5 to 52 fermions held together by a power-law potential

N identical fermions move in the three-dimensional continuum at zero total momentum, with H = Σpᵢ²/2m + Σv(rᵢⱼ) over all pairs and v(r) = √r. Units are ħ = m = 1. They have three spin states. Bound the bottom E of the spectrum when these hold 2 + 2 + 1, 5 + 5 + 5, 6 + 6 + 6 or 18 + 17 + 17 particles.

Bounds are rounded outwards (lower ones down, upper ones up), with each boson energy in the summary rounded up. Gaps come from the printed numbers.

Pairs. At zero total momentum H is the sum over pairs of ap² + v with a = 2/N (Hall–Post), so an even pair is above that operator's lowest even level, and an odd pair above its lowest odd one. Even pairs outnumber odd ones by at most Σ(column − row) over the Young diagram whose columns are the spin populations.
Stars. H is also half the sum, over each choice of a central particle, of the others moving independently around it in ap² + v with a = 1/(N − 1) (Lévy-Leblond). They must fill its levels by Pauli's rule. Let Fₙ be the sum of the lowest n states; labels such as 1p count the levels within a partial wave. A spin state with n particles then contributes [(N − n)Fₙ + nFₙ₋₁]/2.
Upper bounds come from determinants of oscillator orbitals, the lowest being exp(−r²/2s), filled in the order x, y, z, xx, xy, xz, yy, …. With Q quanta, their internal kinetic energy is (Q + (3/2)(N − 1))/2s, and their potential energy is a sum of Talmi integrals Iₖ, the means of v in the densities r²ᵏ exp(−r²/2s). As v is concave in r², any tangent α + λr² lies above it, and that solvable problem bounds E from the same side (envelope theory).

N = 2 + 2 + 1. At a = 2/5 the even and odd levels are at least 1.526 and 1.915. The diagram gives 2, so at least 4 of the 10 pairs are odd, and E ≥ 6 × 1.526 + 4 × 1.915 ≥ 16.81. At a = 1/4 the lowest states are at or above 1.389 (1s) and 1.743 (1p ×3), so E ≥ 3 F₂ + 4 F₁ = 3 × 3.132 + 4 × 1.389 ≥ 14.95. The determinant has Q = 2 and ⟨H⟩ = 4/s + (23/4)I₀ + (7/2)I₁ + (3/4)I₂. At s = 1.16, I₀, I₁, … ≈ 1.280, 1.493, 1.643, so ⟨H⟩ ≈ 3.45 + 13.82 and E ≤ 17.27. The tangent at r = 2.1 has α ≈ 1.0869 and λ ≈ 0.082151, so E ≤ 10α + 8√(10λ) ≤ 18.12.

N = 5 + 5 + 5. At a = 2/15 the even and odd levels are at least 1.225 and 1.537. The diagram gives −15, so at least 60 of the 105 pairs are odd, and E ≥ 45 × 1.225 + 60 × 1.537 ≥ 147.3. At a = 1/14 the lowest states are at or above 1.081 (1s), 1.357 (1p ×3) and 1.504 (2s), so E ≥ 15 F₅ + 7.5 F₄ = 15 × 6.656 + 7.5 × 5.152 ≥ 138.4. The determinant has Q = 15 and ⟨H⟩ = 18/s + (2067/64)I₀ + (801/16)I₁ + (333/32)I₂ + (117/16)I₃ + (315/64)I₄. At s = 0.557, I₀, I₁, … ≈ 1.0654, 1.2430, 1.3673, 1.4650, 1.5463, so ⟨H⟩ ≈ 32.32 + 129.19 and E ≤ 161.6. The tangent at r = 1.66 has α ≈ 0.9663 and λ ≈ 0.1169, so E ≤ 105α + 36√(30λ) ≤ 168.9.

N = 6 + 6 + 6. At a = 1/9 the even and odd levels are at least 1.181 and 1.482. The diagram gives −27, so at least 90 of the 153 pairs are odd, and E ≥ 63 × 1.181 + 90 × 1.482 ≥ 207.7. At a = 1/17 the lowest states are at or above 1.040 (1s), 1.305 (1p ×3), 1.447 (2s) and 1.507 (1d ×5), so E ≥ 18 F₆ + 9 F₅ = 18 × 7.909 + 9 × 6.402 ≥ 199.9. The determinant has Q = 21 and ⟨H⟩ = 23.25/s + (2691/64)I₀ + (1131/16)I₁ + (381/32)I₂ + (303/16)I₃ + (603/64)I₄. At s = 0.5, I₀, I₁, … ≈ 1.037, 1.210, 1.331, 1.426, 1.505, so ⟨H⟩ ≈ 46.5 + 186.2 and E ≤ 232.7. The tangent at r = 1.62 has α ≈ 0.95459 and λ ≈ 0.12125, so E ≤ 153α + 46.5√(36λ) ≤ 243.3.

N = 18 + 17 + 17. At a = 1/26 the even and odd levels are at least 0.955 and 1.199. The diagram gives −374, so at least 850 of the 1326 pairs are odd, and E ≥ 476 × 0.955 + 850 × 1.199 ≥ 1473. At a = 1/51 the lowest states are at or above 0.835 (1s), 1.047 (1p ×3), 1.161 (2s), 1.210 (1d ×5), 1.300 (2p ×3) and 1.345 (1f ×7), so E ≥ 17 F₁₈ + 44 F₁₇ + 17 F₁₆ = 17 × 21.812 + 44 × 20.467 + 17 × 19.122 ≥ 1596. The determinant has Q = 111 and ⟨H⟩ ≈ 93.75/s + 2068 s^(1/4). At s = 0.255, ⟨H⟩ ≈ 368 + 1470 and E ≤ 1838. The tangent at r = 1.34 has α ≈ 0.8682 and λ ≈ 0.1612, so E ≤ 1326α + 187.5√(104λ) ≤ 1919.

Summary. The first bound puts every pair in the even level. The gap is between the best lower bound and the upper one, relative to the trial state's kinetic energy.
N | no Pauli rule | parity | stars | upper bound | gap
2 + 2 + 1 | 15.26 | 16.81 | 14.95 | 17.27 | 13% (parity)
5 + 5 + 5 | 128.6 | 147.3 | 138.4 | 161.6 | 44% (parity)
6 + 6 + 6 | 180.6 | 207.7 | 199.9 | 232.7 | 54% (parity)
18 + 17 + 17 | 1266 | 1473 | 1596 | 1838 | 66% (stars)
Subtracting the energy of a Gaussian state of as many bosons proves that antisymmetry costs at least 16.81 − 15.34 = 1.47 for N = 5, 147.3 − 129.3 = 18.0 for N = 15, 207.7 − 181.6 = 26.1 for N = 18 and 1596 − 1273 = 323 for N = 52.